# Finding the square that refutes an approximate density matrix: the π electrons of the acetaldehyde enolate

The acetaldehyde enolate (C₂H₃O⁻, SMILES C=C[O-], with its heavy atoms numbered from the left). Bond lengths in Å: C1–C2 1.35; C2–O 1.26. We keep 4 electrons in 3 delocalized RHF/6-31G* orbitals, named by their main parts, and freeze the other 20. Filled in the mean field: 1 = p(C1) + p(C2) + p(O), 2 = p(C1) − p(O). Empty: 3 = p(C1) − p(C2) + p(O).

H = Σ h_pq E_pq + ½ Σ (pq|rs) (E_pq E_rs − δ_qr E_ps), where E_pq = a†_p↑ a_q↑ + a†_p↓ a_q↓. It is defined by these rounded integrals, in units of 10 millihartree, with h_pq = h_qp and (pq|rs) = (qp|rs) = (rs|pq). Any others are zero.
h11 = −138, h22 = −109, h33 = −91, h12 = 8, h13 = 1, h23 = 10
(11|11) = 49, (11|22) = 37, (11|33) = 43, (22|22) = 41, (22|33) = 39, (33|33) = 49
(12|12) = 12, (13|13) = 9, (23|23) = 10
(11|12) = −9, (11|13) = 1, (11|23) = −9, (22|12) = 1, (22|13) = 3, (22|23) = 2, (33|12) = 1, (33|13) = −5, (33|23) = −3
(12|13) = −5, (12|23) = 8, (13|23) = 1

Proved bounds are rounded outwards. Means, estimates and other approximate numbers below are rounded one at a time, so a list of them can miss its exact total in the last digit, and one that shows as zero may just be small.

Several common approximations to the lowest energy E of 4 electrons aren't the energy of any state, so they can fall below E. When one does, its one- and two-electron density matrices must give a negative mean to some operator that is really nonnegative. The aim is to find a simple one, a square |A|² = A†A, since the same squares are what a rigorous lower bound would need.

## A trial state

H is small enough to diagonalize numerically, so we use the ground state and its energy to choose a short trial state, allowing up to six configurations and 20 determinants in all. For an upper bound, mix these configurations, where |↑2↓⟩ means a†_1↑ a†_2↑ a†_2↓ a†_3↓ acting on the vacuum, and so on:
φ1 = |220⟩
φ2 = |202⟩
φ3 = |022⟩
φ4 = |↑2↓⟩ − |↓2↑⟩
φ5 = |↑↓2⟩ − |↓↑2⟩
The determinant |220⟩ has the energy −2·138 − 2·109 + 49 + 41 + 4·37 − 2·12 = −280. By the Slater–Condon rules, the lower triangle of ⟨φi|H + 280|φj⟩ is
φ1: 0
φ2: 10, 74
φ3: 9, 12, 106
φ4: 0, −16, −12, 112
φ5: −2, 0, 20, −20, 188
Take ψ = 50 φ1 − 6 φ2 − 4 φ3 − φ4 + φ5. Then ⟨ψ|H + 280|ψ⟩ = −4972 and ⟨ψ|ψ⟩ = 2556, so E ≤ −280 − 4972/2556 ≤ −281.94.

## Three approximations

For each excited configuration φk, let v be its matrix element with φ1, d its diagonal element in the matrix above, and s = ⟨φk|φk⟩. Second-order (Epstein–Nesbet) perturbation theory gives it the amplitude −v/d and lowers the energy by v²/d. Treating the excitations as independent solves each 2 × 2 problem with φ1 exactly, which lowers the energy by √((d/2s)² + v²/s) − d/2s. The coupled electron pair approximation CEPA(0) keeps the couplings between the excitations, and solves Σ_l K_kl t_l = −v_k, with K the excited configurations' block of the matrix above. Each excitation then lowers the energy by −v t. We confine all three methods to these configurations, which we picked from the single and double excitations of φ1 in the ground state.

| configuration | v | d | s | second order | independent | CEPA(0) t | −v t |
| --- | --- | --- | --- | --- | --- | --- | --- |
| φ2 | 10 | 74 | 1 | 1.351 | 1.328 | −0.1279 | 1.279 |
| φ3 | 9 | 106 | 1 | 0.764 | 0.759 | −0.07616 | 0.685 |
| φ4 | 0 | 112 | 2 | 0.000 | 0.000 | −0.024 | 0.000 |
| φ5 | −2 | 188 | 2 | 0.021 | 0.021 | 0.016 | 0.032 |

The energies are about −282.14 from second-order perturbation theory, −282.11 from independent excitations and −282.00 from CEPA(0). Diagonalizing gives E ≈ −281.96 (computed, not proved), so all three are too low. Consider second-order perturbation theory.

## Its density matrices

For u = φ1 + t φk, and E₁ the energy of φ1, ⟨u|H − E₁|u⟩ is 2tv + t²d, which is −v²/d at t = −v/d. So the method's energy is Σ w ⟨u|H|u⟩ for these unnormalized vectors u and weights w, with the amplitudes rounded:
u1 = φ1 − 0.135 φ2, with w = 1
u2 = φ1 − 0.085 φ3, with w = 1
u3 = φ1 + 0.011 φ5, with w = 1
u4 = φ1, with w = −2.025692
The last weight makes Σ w ⟨u|u⟩ = 1. With these rounded amplitudes, taking the means of all one- and two-electron operators by the same rule gives the energy −282.14 and the occupations (1.985, 1.963, 0.051), after rounding. Only φ1 has a negative weight. So a square can be negative only if it is smaller on the other vectors, taken together, than on φ1, for their lengths.

## The search

Let P_pp = a_p↓ a_p↑ and P_pq = a_q↓ a_p↑ + a_p↓ a_q↑ remove singlet pairs, let R_pq = (√2 a_q↑ a_p↑, a_q↓ a_p↑ + a_q↑ a_p↓, √2 a_q↓ a_p↓) remove a triplet pair, and let S_pq = ½ a_p† σ a_q, with σ the Pauli matrices. Write P12 for P_pq with p = 1 and q = 2, and so on, and sum a vector's square over its components. Squares of the P and R make up the D condition, those of their adjoints the Q condition, and those of the E and S the G condition. In each of the six types P, R, P†, R†, E and S, start from an operator A that annihilates φ1, and an operator B that takes φ1, or another configuration, to the same place as A takes an excited configuration. The mean of |A + cB|² is least at c = −⟨A†B⟩/⟨B†B⟩, where it is ⟨A†A⟩ − ⟨A†B⟩²/⟨B†B⟩. To find such pairs, compute these means for every A that annihilates φ1 and every B of its type that doesn't, apart from the E_pp and S_pp.

Of the twelve pairs with |⟨A†B⟩| > 0.02 and ⟨B†B⟩ > 0.1, the table has the eight with the largest ⟨A†B⟩²/⟨B†B⟩, taking at most two of each type.

| A | B | ⟨A†A⟩ | ⟨A†B⟩ | ⟨B†B⟩ | least mean |
| --- | --- | --- | --- | --- | --- |
| P33 | P11 | 0.0257 | −0.0850 | 0.9925 | 0.0184 |
| P33 | P22 | 0.0257 | −0.1350 | 0.9815 | 0.0071 |
| P11† | P33† | 0.0072 | −0.0850 | 0.9743 | −0.0002 |
| P22† | P33† | 0.0182 | −0.1350 | 0.9743 | −0.0005 |
| E13 | E31 | 0.0147 | −0.1700 | 1.9486 | −0.0001 |
| E23 | E32 | 0.0367 | −0.2700 | 1.9486 | −0.0007 |
| S13 | S31 | 0.0110 | 0.1275 | 1.4615 | −0.0001 |
| S23 | S32 | 0.02752 | 0.20250 | 1.46146 | −0.0005 |

An operator can take part in several excitations, and then it needs a partner for each. So in each type, take up to ten operators from the leading pairs, and try every set of two to four of them that has an A and a B and is connected by means above 0.02 in size. The best set is the one whose matrix of means ⟨X†Y⟩ has the lowest eigenvalue, after a penalty for each extra operator. Of the 25 sets tried, here is the best in each type, unless it has only two operators, with the lower triangle of its matrix of means.

For removing a singlet pair:
P33: 0.0257
P11: −0.0850, 0.9925
P22: −0.1350, 0.0000, 0.9815
P12: −0.0220, 0.0000, 0.0000, 1.9491
Before rounding, its lowest eigenvalue is about −0.0004.

For adding a singlet pair:
P11†: 0.0072
P22†: 0.0000, 0.0182
P33†: −0.0850, −0.1350, 0.9743
Before rounding, its lowest eigenvalue is about −0.0118.

For moving an electron:
E13: 0.0147
E23: 0.0000, 0.0367
E31: −0.1700, −0.0220, 1.9486
E32: −0.0220, −0.2700, 0.0000, 1.9486
Before rounding, its lowest eigenvalue is about −0.0056.

## A negative square

Among the best sets of each type, the most negative eigenvalue is about −0.0118, and comes from adding a singlet pair. Rounding its eigenvector gives the square
|0.99 P11† + P22† + 0.22 P33†|²
Its matrix elements ⟨u|·|u⟩ in u1, u2, u3 and u4 are about 0.007225, 0.018455, 0.048400 and 0.048400. With their weights these add up to about −0.02396, and exact arithmetic confirms that the sum is negative. In ψ, which is a real state, the same square has the mean 0.00042.

## Result

So it is proved that no state, pure or mixed, has these density matrices: they break the Q condition. The lowest eigenvalues of the whole D, Q and G matrices, in these operators, are about −0.0004, −0.0127 and −0.0056. Imposing all three conditions and minimizing gives a lower bound of about −281.96 (computed, not proved), which rules out the approximate energy too, by 0.18.

# The same method for the out-of-plane π and unpaired electrons of triplet cyanocarbene with its N–C2–C3 angle at 140°

Triplet cyanocarbene (C₂HN, SMILES N#C[CH], with its heavy atoms numbered from the left), with its N–C2–C3 angle set to 140°. It lies in the xy plane. Bond lengths in Å: N–C2 1.20; C2–C3 1.27. We keep 4 electrons in 4 localized ROHF/cc-pVDZ orbitals of the triplet, and freeze the other 16. Filled in the mean field: 1 = πz(N–C2). Half filled: 2 = pz(N) − pz(C3), 3 = p(N) − p(C3). Empty: 4 = πz*(N–C2–C3).

H = Σ h_pq E_pq + ½ Σ (pq|rs) (E_pq E_rs − δ_qr E_ps), where E_pq = a†_p↑ a_q↑ + a†_p↓ a_q↓. It is defined by these rounded integrals, in units of 10 millihartree, with h_pq = h_qp and (pq|rs) = (qp|rs) = (rs|pq). Any others are zero.
h11 = −164, h22 = −142, h33 = −145, h44 = −118, h12 = 4, h14 = 4, h24 = −4
(11|11) = 48, (11|22) = 35, (11|33) = 34, (11|44) = 48, (22|22) = 45, (22|33) = 41, (22|44) = 38, (33|33) = 46, (33|44) = 36, (44|44) = 51
(12|12) = 9, (13|13) = 1, (14|14) = 11, (23|23) = 2, (24|24) = 9, (34|34) = 1
(11|12) = 6, (11|14) = −2, (11|24) = 6, (22|12) = −5, (22|14) = 1, (22|24) = −6, (33|12) = −4, (33|14) = 1, (33|24) = −5, (44|12) = 3, (44|14) = −4, (44|24) = 5
(12|14) = 5, (12|24) = 8, (13|34) = 1, (14|24) = 3, (23|34) = −1

Several common approximations to the lowest energy E of 4 electrons aren't the energy of any state, so they can fall below E.

## A trial state

H is small enough to diagonalize numerically, so we use the ground state and its energy to choose a short trial state, allowing up to six configurations and 20 determinants in all. For an upper bound, mix these configurations, where |2↑↑0⟩ means a†_1↑ a†_1↓ a†_2↑ a†_3↑ acting on the vacuum, and so on:
φ1 = |2↑↑0⟩
φ2 = |↑↑↑↓⟩ − 2|↑↓↑↑⟩ + |↓↑↑↑⟩
φ3 = |0↑↑2⟩
φ4 = |↑2↑0⟩
φ5 = |20↑↑⟩
φ6 = |02↑↑⟩
The determinant |2↑↑0⟩ has the energy −2·164 − 142 − 145 + 48 + 2·35 + 2·34 + 41 − 9 − 1 − 2 = −400. By the Slater–Condon rules, the lower triangle of ⟨φi|H + 400|φj⟩ is
φ1: 0
φ2: 25, 352
φ3: 11, −25, 105
φ4: −1, 40, −3, 26
φ5: 1, −27, 5, 8, 44
φ6: 5, 15, −10, 2, 9, 80
Take ψ = 50 φ1 − 5 φ2 − 6 φ3 + 9 φ4 − 4 φ5 − 3 φ6. Then ⟨ψ|H + 400|ψ⟩ = −11784 and ⟨ψ|ψ⟩ = 2792, so E ≤ −400 − 11784/2792 ≤ −404.22.

## Three approximations

| configuration | v | d | s | second order | independent | CEPA(0) t | −v t |
| --- | --- | --- | --- | --- | --- | --- | --- |
| φ2 | 25 | 352 | 6 | 1.776 | 1.725 | −0.113 | 2.825 |
| φ3 | 11 | 105 | 1 | 1.152 | 1.140 | −0.12446 | 1.369 |
| φ4 | −1 | 26 | 1 | 0.038 | 0.038 | 0.236 | 0.236 |
| φ5 | 1 | 44 | 1 | 0.023 | 0.023 | −0.110 | 0.110 |
| φ6 | 5 | 80 | 1 | 0.313 | 0.311 | −0.0503 | 0.252 |

The energies are about −403.30 from second-order perturbation theory, −403.24 from independent excitations and −404.79 from CEPA(0). Diagonalizing gives E ≈ −404.32 (computed, not proved), so one of them is too low. Consider CEPA(0).

## Its density matrices

The linear equations make ⟨u|H − E₁|u⟩ stationary, for u = φ1 + Σ t φ and E₁ the energy of φ1, and its value is then Σ v t. So the method's energy is Σ w ⟨u|H|u⟩ for these unnormalized vectors u and weights w, with the amplitudes rounded:
u1 = φ1 − 0.113 φ2 − 0.124 φ3 + 0.236 φ4 − 0.11 φ5 − 0.05 φ6, with w = 1
u2 = φ1, with w = −0.162286
With these rounded amplitudes, taking the means of all one- and two-electron operators by the same rule gives the energy −404.79 and the occupations (1.832, 1.046, 1.000, 0.122), after rounding. Only φ1 has a negative weight. So a square can be negative only if it is smaller on u1 than on φ1, for their lengths.

## The search

Of the 46 pairs with |⟨A†B⟩| > 0.02 and ⟨B†B⟩ > 0.1, the table has the eight with the largest ⟨A†B⟩²/⟨B†B⟩, taking at most two of each type.

| A | B | ⟨A†A⟩ | ⟨A†B⟩ | ⟨B†B⟩ | least mean |
| --- | --- | --- | --- | --- | --- |
| P23 | P13 | 0.10927 | −0.26651 | 0.86258 | 0.0269 |
| P24 | P12 | 0.1328 | −0.3692 | 1.0083 | −0.0024 |
| R14 | R12 | 0.1895 | 0.4900 | 2.7185 | 0.1012 |
| P12† | P24† | 0.1303 | −0.3810 | 0.9647 | −0.0202 |
| R13† | R23† | 0.30548 | 0.55675 | 1.84463 | 0.1374 |
| R14† | R24† | 0.3278 | 0.7995 | 2.5877 | 0.0808 |
| E12 | E42 | 0.1910 | −0.3928 | 1.0665 | 0.0463 |
| E24 | E21 | 0.1424 | −0.3810 | 0.9768 | −0.0062 |

Of the 159 sets tried, here is the best in each type, unless it has only two operators, with the lower triangle of its matrix of means.

For removing a singlet pair:
P22: 0.0582
P24: 0.0862, 0.1328
P11: 0.0055, −0.0364, 0.8498
P12: −0.2530, −0.3692, −0.2733, 1.0083
Before rounding, its lowest eigenvalue is about −0.0296.

For adding a singlet pair:
P12†: 0.1303
P14†: −0.0862, 0.0582
P24†: −0.3810, 0.2530, 0.9647
Before rounding, its lowest eigenvalue is about −0.0239.

For moving an electron:
E12: 0.1910
E24: −0.0260, 0.1424
E21: 0.0110, −0.3810, 0.9768
E42: −0.3928, 0.0000, −0.0260, 1.0665
Before rounding, its lowest eigenvalue is about −0.0144.

For moving an electron with a spin matrix:
S12: 0.0666
S14: 0.0447, 0.0632
S24: 0.0195, 0.0229, 0.0302
S41: 0.0273, 0.1860, −0.0219, 1.3457
Before rounding, its lowest eigenvalue is about 0.0028.

## A negative square

Among the best sets of each type, the most negative eigenvalue is about −0.0296, and comes from removing a singlet pair. Rounding its eigenvector gives the square
|0.64 P22 + P24 + 0.21 P11 + 0.57 P12|²
Its matrix elements ⟨u|·|u⟩ in u1 and u2 are about 0.00724 and 0.36900. With their weights these add up to about −0.05264, and exact arithmetic confirms that the sum is negative. In ψ, which is a real state, the same square has the mean 0.02348.

## Result

So it is proved that no state, pure or mixed, has these density matrices: they break the D condition. The lowest eigenvalues of the whole D, Q and G matrices, in these operators, are about −0.0312, −0.0289 and −0.0348. Imposing all three conditions and minimizing gives a lower bound of about −404.95 (computed, not proved), which is 0.16 below the approximate energy. So these squares rule out the method's density matrices, but this bound doesn't rule out its energy.